Rydberg blockade on a ring of 14, at detuning Δ = 2

14 atoms are numbered around a ring, and atoms up to three places apart are blockaded. No such pair may be doubly excited. In units of half the Rabi frequency, H = −Σ σˣᵢ − Δk on the allowed configurations, where k counts excited atoms and Δ = 2. Bound the lowest energy E₀.

Bounds, including those on Hψ/ψ, ⟨k⟩ and the cliques' levels, are rounded outwards (lower ones down, upper ones up). Widths come from the printed bounds.

Keeping the blockade only inside the cliques {1,2,3,4}, {5,6}, {7,8,9,10}, {11,12,13,14} enlarges the space, which can only lower the energy. Each clique is then a superatom whose drive grows as √size, with lowest level −(2 + √(4 + 4×4))/2 > −3.237 and −(2 + √(4 + 4×2))/2 > −2.733, so E₀ ≥ −3×3.237 − 2.733 = −12.444.

Off-diagonal elements are ≤ 0, so E₀ ≥ min Hψ/ψ for any ψ > 0 (Barta). The N(k) configurations with k excitations leave at most F(k) atoms free to be excited. Take ψ = 0.72ᵏ. Then Hψ/ψ (last column) is lowest for an excited set that leaves the most free:
k | N | such a set | its free atoms | F | −k/0.72 − 2k − 0.72F ≥
0 | 1 | {} | {1…14} | 14 | −10.08
1 | 14 | {1} | {5…11} | 7 | −8.43
2 | 49 | {1,5} | {9,10,11} | 3 | −8.94
3 | 28 | {1,5,9} | {} | 0 | −10.17
So this ψ gives E₀ ≥ −10.17. From above, ψ = 0.8ᵏ weights the rows by N×0.64ᵏ ≈ 1, 8.96, 20.1, 7.34. The unrounded weights give ⟨k⟩ ≥ 1.903, so E₀ ≤ −(2 + 2/0.8)⟨k⟩ ≤ −8.56.

Now let ψ be any function of k. Barta gives E₀ ≥ −9.24 if every ratio r(k) = ψ(k+1)/ψ(k) has F(k)r(k) ≤ 9.24 − 2k − k/r(k−1). Rounding each down:
  r(0) = 9.24/14 → 0.66
  r(1) = (9.24 − 2 − 1/0.66)/7 → 0.817
  r(2) = (9.24 − 4 − 2/0.817)/3 → 0.93
and finally 9.24 − 6 − 3/0.93 ≈ 0.014 ≥ 0. This is a tridiagonal eigenproblem with squared off-diagonals (k+1)F(k) = 14, 14, 9. Rayleigh's upper bound replaces F(k) by its mean (k+1)N(k+1)/N(k), giving 14, 2²×49/14 ≈ 14.0, 3²×28/49 ≈ 5.14.

Barta's and Rayleigh's bounds, each optimized separately, with parameters counted after symmetry and widths relative to the 2.8073 that driving provably gains below −6:
  ψ(k), from the two tridiagonal eigenvalues (3 parameters): [−9.2329, −8.6808], 20%
  × a factor per free atom (4 parameters): [−8.8558, −8.8055], 1.8%
  × pair factors at distance 2 in the blockade graph (6 parameters): [−8.8311, −8.8070], 0.86%
  eigenvector (all 92 configurations): [−8.8074, −8.8073]

Eigenvectors also give E₀ ≥ −8.304 at Δ = 1.75 and −9.3382 at 2.25. By concavity in Δ, the ground state's ⟨k⟩ lies between 4(8.8073 − 8.304) = 2.0132 and 4(9.3382 − 8.8073) = 2.1236. So a measurement finds one of the 28 maximum independent sets with probability ≥ ⟨k⟩ − 2 ≥ 0.0132 (numerically 0.34).